The ground-state spin of Mn₉ as a triangle of triangles

All 9 sites are Mn²⁺ (s = 5/2). H = Σ J Sᵢ·Sⱼ over 12 bonds (model values, cm⁻¹):
J = 4 on 1–3, 4–6, 7–9
J = 3 on 1–9, 2–3, 7–8
J = 2 on 1–2, 3–4, 4–5, 5–6, 6–7, 8–9
Without diagonalizing, which total spin from 1/2 to 45/2 has the least energy E(S)? M is the total Sᶻ.

Bounds are rounded outwards (lower ones down, upper ones up). Differences and the percentage come from the printed bounds.

Lieb–Mattis fails on the loop 1–2–3–1, with its 3 antiferromagnetic bonds. A best collinear state turns 3, 6, 8, 9 down and frustrates 1–2, 4–5, 8–9, for an energy −206.25 + 2×37.5 = −131.25 and |M| = 5/2.

S(A) sums the spins on the sites A, and a ⊗ b → c gives the sizes of two spins and of their sum. In a coupled state Sᵢ acts as gᵢS(A) (projection theorem), with g = 1 at first. Joining A to B adds the energy K times the product S(A)·S(B), where K = Σ J gᵢgⱼ over the bonds between them:
  Align S(1,7) to 5: g = 1/2.
  Align S(3,8) to 5: g = 1/2.
  S₂ with S(3,8), 5/2 ⊗ 5 → 5/2: product (8.75 − 8.75 − 30)/2 = −15, K = 3×(1/2) = 1.5, energy −22.5; g scales by (8.75 − 15)/8.75 = −5/7 and 12/7.
  S(1,7) with S₉, 5 ⊗ 5/2 → 5/2: product (8.75 − 30 − 8.75)/2 = −15, K = 3×(1/2) + 4×(1/2) = 3.5, energy −52.5; g scales by (30 − 15)/8.75 = 12/7 and −5/7.
  S(1,7,9) with S₄, 5/2 ⊗ 5/2 → 5: product (30 − 8.75 − 8.75)/2 = 6.25, K = 0, energy 0; g scales by 1/2 and 1/2.
  S(1,4,7,9) with S(2,3,8), 5 ⊗ 5/2 → 5/2: product (8.75 − 30 − 8.75)/2 = −15, K = 2×(−5/7)×(3/7) + 4×(3/7)×(6/7) + 2×(1/2)×(6/7) + 3×(3/7)×(6/7) + 2×(−5/14)×(6/7) = 108/49, energy −1620/49; g scales by (30 − 15)/8.75 = 12/7 and −5/7.
  S(1,2,3,4,7,8,9) with S₆, 5/2 ⊗ 5/2 → 1: product (2 − 8.75 − 8.75)/2 = −7.75, K = 4×(6/7) + 2×(36/49) = 240/49, energy −1860/49; g scales by 1/2 and 1/2.
  S(1,2,3,4,6,7,8,9) with S₅, 1 ⊗ 5/2 → 3/2: product (3.75 − 2 − 8.75)/2 = −3.5, K = 2×(3/7) + 2×(1/2) = 13/7, energy −6.5.
So min E ≤ −22.5 − 52.5 − 1620/49 − 1860/49 − 6.5 = −14947/98, with S = 3/2. A matrix-product state certifies E(1/2) ≤ −160.18. Any sector with a lower bound above that is out.

Split H − 7M into solvable pieces, whose minima add up to a lower bound. M′ is a piece's own M:
  S₁·S₉ − 2M′ is least at 5/2 ⊗ 5/2 → 1: −7.75 − 2×1 = −9.75
  S₂·S₃ − 2M′ is least at 5/2 ⊗ 5/2 → 1: −7.75 − 2×1 = −9.75; likewise S₇·S₈
  S₁·S(3,9) is least at 5/2 ⊗ 5 → 5/2: −15; likewise S₉·S(1,7)
  S₃·S(1,4) is least at 5/2 ⊗ 5 → 5/2: −15; likewise S₇·S(6,9)
  S₄·S(3,6) is least at 5/2 ⊗ 5 → 5/2: −15; likewise S₆·S(4,7)
  S(1,2,3)² − 5M′ is least at spin 3/2: 3.75 − 5×(3/2) = −3.75; likewise S(7,8,9)²
  S(4,5,6)² − 7M′ is least at spin 5/2: 8.75 − 7×(5/2) = −8.75
Bonds in several pieces get their full J: 2 + 2×1 = 4 on 1–3, 4–6; 3×1 = 3 on 1–9; 2 + 1 = 3 on 2–3; 2×1 = 2 on 3–4 (and bonds equivalent by symmetry). The pieces' fields total 5 + 2 = 7 on 1, 2, 3, 7, 8, 9; 7 on 4, 5, 6. Subtract the squares' s(s+1) terms, 78.75. The sum is −9.75 − 2×9.75 − 2×15 − 2×15 − 2×15 − 2×3.75 − 8.75 − 78.75 = −214.25, so at M = S, E(S) ≥ −214.25 + 7S. That reaches −160.18 at S ≈ 7.72, and excludes S ≥ 17/2.

A moment bound minimizes ⟨H⟩ requiring only ⟨O†O⟩ ≥ 0 for spin polynomials O of a given degree (at degree 3, scalars and vectors on connected sites), and that S² acts as S(S+1) in the moments used. Optimality adds two facts about a sector's lowest state: ⟨[H, Sᵢ·Sⱼ×Sₖ]⟩ = 0, and ⟨[O, [H, O]]⟩ ≥ 0 for O = Σ c Sᵢ·Sⱼ. Certified bounds on E(S) (costs are for S = 1/2), with a dash where one wasn't run:
S | multiplets | degree 1 (20 moments, <0.1 s) ≥ | degree 2 (366, 0.3 s) ≥ | + optimality (366, 0.5 s) ≥ | + degree 3 (1265, 3 s) ≥ | trial ≤
1/2 | 26,775 | −189.48 | −162.43 | −162.09 | −160.86 | −160.18
3/2 | 50,904 | −189.03 | −162.05 | −161.74 | −160.56 | −159.70
5/2 | 70,146 | −188.29 | −161.36 | −161.05 | −159.95 | –
7/2 | 83,000 | −187.25 | −160.34 | −160.02 | – | –
9/2 | 88,900 | −185.92 | −158.85 | – | – | –
11/2 | 88,200 | −184.23 | −156.49 | – | – | –
13/2 | 82,005 | −181.37 | −152.59 | – | – | –
15/2 | 71,904 | −176.76 | −146.55 | – | – | –
The spins not listed are already excluded.

Degree 1 removes none; degree 2 removes S = 9/2 to 15/2; optimality removes S = 7/2; degree 3 removes S = 5/2. E(1/2) is enclosed to 0.68 cm⁻¹ (0.42% of 160.18). The bounds don't decide between S = 1/2 and 3/2. The trial energy for S = 3/2 is 0.48 cm⁻¹ above that for 1/2, and E(3/2) is enclosed to 0.86. The collinear 5/2 is ruled out.

Uncertified, symmetrized ⟨Sᵢ·Sⱼ⟩ at S = 1/2 in the last relaxation (trial state in brackets), for one bond of each symmetry class: 2.70 (3.66) on 1–2, −6.42 (−6.58) on 1–3, −7.51 (−7.58) on 1–9, −6.20 (−6.54) on 2–3, −6.29 (−6.25) on 3–4, −2.10 (−1.99) on 4–5, −6.75 (−6.80) on 4–6.